The ground-state spin of spins 1/2 and 1 on a triangulated polyhedron with 10 vertices

Sites 1, 2, 5, 6, 8, 10 have spin s = 1; sites 3, 4, 7, 9 have spin s = 1/2. H = Σ J Sᵢ·Sⱼ over 24 bonds:
J = 3 on 1–3, 1–7, 2–3, 2–7, 3–6, 3–8, 4–5, 4–6, 4–8, 4–10, 5–9, 6–7, 6–9, 7–8, 8–9, 9–10
J = 2 on 1–2, 1–8, 2–6, 5–6, 5–10, 8–10
J = 1 on 3–4, 7–9
Without diagonalizing, which total spin from 0 to 8 has the least energy E(S)? M is the total Sᶻ.

Bounds are rounded outwards (lower ones down, upper ones up). Differences and the percentage come from the printed bounds.

Lieb–Mattis fails on the loop 1–2–3–1, with its 3 antiferromagnetic bonds. A best collinear state turns 2, 5, 6, 8 down and frustrates 1–3, 1–7, 2–6, 3–4, 4–10, 5–6, 7–9, 9–10, for an energy −36.5 + 2×10.5 = −15.5 and |M| = 0.

S(A) sums the spins on the sites A, and a ⊗ b → c gives the sizes of two spins and of their sum. In a coupled state Sᵢ acts as gᵢS(A) (projection theorem), with g = 1 at first. Joining A to B adds the energy K times the product S(A)·S(B), where K = Σ J gᵢgⱼ over the bonds between them:
  Align S(3,4,7,9) to 2: g = 1/4, inner bonds 2×1×0.25 = 0.5.
  Align S(6,8) to 2: g = 1/2.
  S₅ with S₁₀, 1 ⊗ 1 → 0: product (0 − 2 − 2)/2 = −2, K = 2, energy −4.
  S₁ with S₂, 1 ⊗ 1 → 0: product (0 − 2 − 2)/2 = −2, K = 2, energy −4.
  S(3,4,7,9) with S(6,8), 2 ⊗ 2 → 0: product (0 − 6 − 6)/2 = −6, K = 8×3×(1/4)×(1/2) = 3, energy −18.
So min E ≤ 0.5 − 2×4 − 18 = −25.5, with S = 0. A matrix-product state certifies E(0) ≤ −27.491. Any sector with a lower bound above that is out.

Split H − 8M into solvable pieces and their symmetry images, whose minima add up to a lower bound. M′ is a piece's own M:
  0.5 S(1,2,3)² − 2M′ is least at spin 3/2: 0.5×3.75 − 2×(3/2) = −1.125; likewise S(1,2,7)², S(4,5,10)² and S(5,9,10)²
  0.5 S(1,3,8)² − 1.5M′ is least at spin 1/2: 0.5×0.75 − 1.5×(1/2) = −0.375 [8 images]
  0.25 S(3,4,6)² − 0.5M′ is least at spin 0: 0.25×0 − 0.5×0 = 0; likewise S(3,4,8)², S(6,7,9)² and S(7,8,9)²
  0.5 S(1,2)·S(3,7) − M′ is least at 2 ⊗ 1 → 1: 0.5×(−3) − 1×1 = −2.5; likewise S(4,9)·S(5,10)
  0.5 S(3,7)·S(1,2,6,8) is least at 1 ⊗ 4 → 3: 0.5×(−5) = −2.5; likewise S(4,9)·S(5,6,8,10)
  S(6,8)·S(3,4,7,9) − M′ is least at 2 ⊗ 2 → 0: −6 − 1×0 = −6
Bonds in several pieces get their full J: 2×1 = 2 on 1–2, 1–8; 2×1 + 2×0.5 = 3 on 1–3, 3–6; 2×0.5 = 1 on 3–4 (and bonds equivalent by symmetry). The pieces' fields total 2×2 + 2×1.5 + 1 = 8 on 1, 2, 5, 10; 2 + 2×1.5 + 2×1 + 2×0.5 = 8 on 3, 4, 7, 9; 4×1.5 + 1 + 2×0.5 = 8 on 6, 8. Subtract the squares' s(s+1) terms, 32. The sum is −4×1.125 − 8×0.375 − 2×2.5 − 2×2.5 − 6 − 32 = −55.5, so at M = S, E(S) ≥ −55.5 + 8S. That reaches −27.491 at S ≈ 3.50, and excludes S ≥ 4.

A moment bound minimizes ⟨H⟩ requiring only ⟨O†O⟩ ≥ 0 for spin polynomials O of a given degree (at degree 3, scalars and vectors on connected sites), and that S² acts as S(S+1) in the moments used. Optimality adds two facts about a sector's lowest state: ⟨[H, Sᵢ·Sⱼ×Sₖ]⟩ = 0, and ⟨[O, [H, O]]⟩ ≥ 0 for O = Σ c Sᵢ·Sⱼ. Certified bounds on E(S) (costs are for S = 0), with a dash where one wasn't run:
S | multiplets | degree 1 (12 moments, <0.1 s) ≥ | degree 2 (165, 0.2 s) ≥ | + optimality (165, 0.3 s) ≥ | + degree 3 (1112, 3 s) ≥ | trial ≤
0 | 178 | −42.210 | −28.271 | −28.070 | −27.528 | −27.491
1 | 450 | −42.913 | −27.725 | −27.556 | −27.002 | −26.834
2 | 530 | −41.827 | −25.808 | – | – | –
3 | 435 | −39.453 | −22.554 | – | – | –
The spins not listed are already excluded.

Degree 1 removes none; degree 2 removes S = 2 and 3; optimality removes none; degree 3 removes S = 1. E(0) is enclosed to 0.037 (0.13% of 27.491). So the ground state has S = 0, as the collinear state suggests. The lowest level of another spin lies between −27.002 + 27.491 = 0.489 and −26.834 + 27.528 = 0.694 higher. In H − hM, no higher spin crosses before h = 0.489.

Uncertified, symmetrized ⟨Sᵢ·Sⱼ⟩ at S = 0 in the last relaxation (trial state in brackets), for one bond of each symmetry class: −1.69 (−1.69) on 1–2, −0.10 (−0.10) on 1–3, −0.59 (−0.58) on 1–8, 0.23 (0.23) on 3–4, −0.59 (−0.59) on 3–6.